A donor at the centre of a square quantum well in a magnetic field

An electron between hard walls at z = 0 and 1.5 has H = ½(p + A)² − 1/r, with r measured from z = 0.75 on the axis, and A = (−y, x), in effective atomic units. In the continuum, enclose E, the lowest level with L_z = −1 that is even about the midplane, measured from (2/9)π² + 1.

Bounds are rounded outwards (lower ones down, upper ones up), with the costs Δ rounded down, and θ and the lowest K up. Percentages come from the printed bounds, and the one after “at most” is rounded up.

With ρ the distance in the plane, 1/r ≤ 1/ρ, and dropping the diamagnetic term gives the two-dimensional level n = 3/2, E ≥ −2/9 − 2, the last term being B(L_z − 1)/2.

Subband n is sin(nπz/1.5). The next six subbands of even parity, 3, 5, 7, 9, 11 and 13, cost 8, 24, 48, 80, 120 and 168 times (2/9)π² more than the lowest, or at least Δ = 17.5, 52.6, 105, 175, 263 and 368. Hydrogen's ground state and the diamagnetic inequality give ⟨1/r⟩ ≤ √(2⟨K⟩) for the whole kinetic energy K. The ratio of that bound to K's excess over the threshold falls as K grows. So in the higher subbands it is greatest at their lowest K, about 20.8, where it's √41.6/17.5 ≤ θ = 0.37. So 0.63Δ is left after the attraction. Let V(ρ) be the elements of 1/r from the lowest subband, with V₁ the diagonal one. Keeping that subband alone, the planar well of depth V₁ bounds E from above. Completing a square with each higher subband's remaining cost gives the deeper well W = V₁ + ΣV²/(0.63Δ), which bounds it from below. The table shows three of the V. Its W sums five, unrounded, and charges the rest of the variance to the sixth Δ.
ρ | 1/ρ | V₁ | V to 3 | V to 5 | V to 7 | variance of 1/r | W | 2.12/ρ − 1.645 + 0.5ρ²
0.06 | 16.7 | 6.44 | −3.3 | 2.0 | −1.4 | 19 | 7.62 | 33.7
0.09 | 11.1 | 5.41 | −2.4 | 1.3 | −0.75 | 8.4 | 6.00 | 21.9
0.1 | 10.0 | 5.15 | −2.2 | 1.1 | −0.63 | 6.7 | 5.63 | 19.6
0.2 | 5.00 | 3.51 | −1.0 | 0.29 | −0.12 | 1.1 | 3.61 | 8.98
0.3 | 3.33 | 2.67 | −0.54 | 0.088 | −0.029 | 0.30 | 2.70 | 5.47
0.5 | 2.00 | 1.80 | −0.20 | 0.0030 | −0.0051 | 0.039 | 1.80 | 2.72
0.8 | 1.25 | 1.19 | −0.064 | −0.0053 | −0.0022 | 0.0042 | 1.19 | 1.33
1 | 1.00 | 0.967 | −0.036 | −0.0041 | −0.0015 | 0.0013 | 0.967 | 0.975
2 | 0.500 | 0.496 | −0.0051 | −8.4e-4 | −2.9e-4 | 2.7e-5 | 0.496 | 1.42
3 | 0.333 | 0.332 | −0.0015 | −2.7e-4 | −9.4e-5 | 2.5e-6 | 0.332 | 3.56
The last column is proved to exceed W, so E ≥ −2 + 1.645 − 2.12²/(2·1.5²) ≥ −1.354. The mean squared separation along z is 2.25·(1/12 − 0.5/π²) ≈ 0.0735, so far out V₁ ≈ 1/ρ − 0.0368/ρ³.

Fine staircases put V₁'s level between −0.90081 and −0.90052, so E ≤ −0.90052. All the V² add up to the variance of 1/r in the lowest subband, so W's sum can stop after a few terms, with the remainder charged to the next Δ:
terms | next Δ | lower | gap/binding | seconds
0 | 17.5 | −0.90218 | 0.18% | 0.4
1 | 52.6 | −0.90210 | 0.18% | 0.3
2 | 105 | −0.90209 | 0.17% | 0.4
3 | 175 | −0.90209 | 0.17% | 0.4
5 | 368 | −0.90209 | 0.17% | 0.4
So one subband misses at most 0.18% of the binding energy, which is taken at the upper bound. The staircases' own error is 18% of the last gap.

The one-subband state has ⟨ρ⟩ ≈ 1.19 and ⟨V₁⟩ ≈ 0.957, and ⟨V²⟩/Δ is 0.014/17.5 ≈ 8.0e-4 for 3, 9.4e-4/52.6 ≈ 1.8e-5 for 5, 2.7e-4/105 ≈ 2.6e-6 for 7, 8.8e-5/175 ≈ 5.0e-7 for 9 and 4.1e-5/263 ≈ 1.6e-7 for 11 (uncertified).

Scaling the whole geometry, with each E measured from its own subband:
width | θ | lower | upper | gap/binding
0.45 | 0.11 | −0.951747 | −0.951449 | 0.031%
0.9 | 0.22 | −0.932744 | −0.932278 | 0.050%
1.2 | 0.3 | −0.917710 | −0.916882 | 0.090%
1.5 | 0.37 | −0.90209 | −0.90052 | 0.17%
1.8 | 0.45 | −0.88670 | −0.88377 | 0.33%